Bose–Hubbard model on the two-leg ladder at fixed chemical potential: moment bootstrap

Each site of the infinite two-leg ladder holds any number of bosons, n = b†b. A site has 2 leg bonds and 1 rung bond.
H = −Σ_leg (b_i†b_j + h.c.) − Σ_rung (b_i†b_j + h.c.) + 6 Σ n_i(n_i − 1) − 6 Σ n_i.
Bound e, the lowest energy per site over all particle numbers.

Bounds and proved ranges are rounded outwards (lower ends down, upper ends up). Gaps come from the rounded bounds.

For a first lower bound, dropping (b_i − b_j)†(b_i − b_j) ≥ 0 from every bond leaves 6n(n − 1) − 9n on each site. For n = 0, 1, 2, … this convex function starts 0, −9, −6, 9, so e ≥ −9.

Trial states give the upper bounds −6.312 from a mean-field product with ⟨n⟩ = 1.09 and |⟨b⟩| = 0.73; −6.454 from a product of clusters of 4 sites; −6.451, −6.536, −6.569 and −6.572 from matrix-product states of bond dimension 2, 4, 8 and 12.

The bootstrap works with the moments of a large periodic lattice's ground state, which stays a ground state when averaged over the space group, complex conjugation and the global phase. Let 1 be a neighbour of site 0 across a leg bond and 2 be a neighbour across a rung bond, and average over the choices. Then
e = −6⟨n⟩ + 6⟨b†²b²⟩ − 2⟨b₀†b₁⟩ − ⟨b₀†b₂⟩.
Minimizing this under constraints that the ground state obeys gives a lower bound. For any operators O, the matrix ⟨O†O′⟩ is positive (positivity), and ⟨[H, O]⟩ = 0 (stationarity). As no O can lower the energy, the matrix G(O, O′) = ½⟨O†[H, O′] + O′†[H, O]⟩ is positive too (stability). For example,
G(b, b) = 6⟨n⟩ − 12⟨b†²b²⟩ + 2⟨b₀†b₁⟩ + ⟨b₀†b₂⟩
G(b†, b†) = −6 + 18⟨n⟩ + 12⟨b†²b²⟩ − 2⟨b₀†b₁⟩ − ⟨b₀†b₂⟩
G(n, n) = 2⟨b₀†b₁⟩ + ⟨b₀†b₂⟩
G(b², b²) = −24⟨b†³b³⟩ + 4⟨b₀†²b₀b₁⟩ + 2⟨b₀†²b₀b₂⟩
G(b†b², b†b²) = −6⟨b†²b²⟩ − 30⟨b†³b³⟩ − 12⟨b†⁴b⁴⟩ + 4⟨b₀†²b₀b₁⟩ + 2⟨b₀†²b₀b₂⟩ + 2⟨b₀†³b₀²b₁⟩ + ⟨b₀†³b₀²b₂⟩
G(b†², b†²) = 144⟨n⟩ + 144⟨b†²b²⟩ + 24⟨b†³b³⟩ − 8⟨b₀†b₁⟩ − 4⟨b₀†b₂⟩ − 4⟨b₀†²b₀b₁⟩ − 2⟨b₀†²b₀b₂⟩
G(b, b†b²) = −6⟨b†²b²⟩ − 12⟨b†³b³⟩ + 2⟨b₀†²b₀b₁⟩ + ⟨b₀†²b₀b₂⟩

The first rung is positivity for the operators 1, b₀², b₀³, and b, b† and n on site 0 and its 3 neighbours. Later rungs add stationarity and stability, which grow with the moments in use, and these groups of operators with their adjoints (not counting any that the first rung has):
hops (6 operators): b_i†b_j, n_j on bonds at site 0
far (48 operators): b within seven steps
two-step (14 operators): b_i†b_k for two-step paths that contain site 0
cubics (32 operators): b_i, n_i b_i, n_i b_j, b_i†b_j² on the hops' bonds
pairs (13 operators): b_i², b_i b_j there
quartics (19 operators): b_i†²b_i², b_i†²b_i b_j, n_i n_j there
integers: ⟨O†(n₀ − m)(n₀ − m − 1)O′⟩ is positive, for m = 0…3 and O of degree 2 or less
Each dual certificate is checked in interval arithmetic. Its residual is controlled by a priori bounds ⟨b†ᵏbᵏ⟩ ≤ 1.8, 1.4, 0.51, 0.32, … for k = 1, 2, …, which follow from G(bᵏ, bᵏ) ≥ 0.

Each row keeps the earlier constraints. Where there was a choice, the first column shows the gap that each candidate would leave, and the best was taken. Gaps to −6.572 are relative to the size of the best trial state's hopping energy, which is 1.53.
gap if added | added | moments | largest matrix | e ≥ | gap | seconds (other candidates excluded)
– | first rung | 11 | 5 | −9.376 | 183% | 0.03
– | stationarity and stability | 17 | 5 | −9.376 | 183% | 0.03
hops 34%, far 183%, two-step 115%, cubics 45%, pairs 183%, quartics 128%, integers 159% | hops | 67 | 11 | −7.099 | 34% | 0.05
far 34%, two-step 27%, cubics 28%, pairs 31%, quartics 18%, integers 34% | quartics | 157 | 30 | −6.853 | 18% | 0.1
far 18%, two-step 13%, cubics 17%, pairs 18%, integers 18% | two-step | 262 | 44 | −6.775 | 13% | 0.2
far 13%, cubics 12%, pairs 13%, integers 13% | cubics | 406 | 44 | −6.756 | 12% | 0.5
far 8.5%, pairs 12%, integers 11% | far | 887 | 44 | −6.702 | 8.5% | 3
pairs 8.5%, integers 8.2% | integers | 895 | 44 | −6.698 | 8.2% | 3
– | pairs | 895 | 44 | −6.698 | 8.2% | 3
The last rung has 133 stationarity equations. Its gap is 28% without stability, 15% without quartics, 14% without hops, 12% without cubics, 11% without far, 11% without two-step, 8.5% without integers, 8.5% without stationarity and still 8.2% without pairs.

Some optimal moments of the first and last rungs follow. They are uncertified, and quantities at an optimum use their unrounded values. Extremizing a moment on the last rung, with the energy held below the best trial state's, proves a range for it. A dash marks a first-rung moment that isn't in e.
moment | first rung | last rung | proved range
⟨n⟩ | 1.25 | 1.08 | 0.98 to 1.19
⟨b†²b²⟩ | 0.31 | 0.26 | 0.09 to 0.46
⟨b₀†b₁⟩ | 1.25 | 0.59 | 0.35 to 0.77
⟨b₀†b₂⟩ | 1.25 | 0.60 | 0.33 to 0.79
⟨n₀n₁⟩ | – | 1.13 | 0.93 to 1.36
⟨b†³b³⟩ | – | 0.009 | 0.0005 to 0.026
At the last optimum, G(b, b†b²)² ≤ G(b, b) G(b†b², b†b²) reads 0.459² ≤ 5.11 × 0.675. The bounds leave open whether the density is exactly 1. In all, −6.698 ≤ e ≤ −6.572. Fitted to the last rung's moments, the operator A ≈ b₀ + 3.45n₀b₀ − 0.72 Σ_leg b_j − 0.59 Σ_rung b_j + 0.044n₀ Σ_leg b_j + 0.042n₀ Σ_rung b_j − 0.85 Σ_leg n_j b_j − 0.33 Σ_rung n_j b_j has ⟨A†A⟩ = 0.010 before rounding, against 1.1 for its first term alone, so its square is a nearly tight constraint.

With stationarity, stability, hops, quartics and two-step added, at other chemical potentials:
coefficient of Σ n | e ≥ | trial state's e | ⟨n⟩
0 | −1.27 | −1.10 | 0.45 to 0.85
−3 | −3.83 | −3.56 | 0.75 to 1.07
−9 | −10.41 | −10.14 | 1.12 to 1.58
−12 | −15.01 | −14.62 | 1.40 to 1.86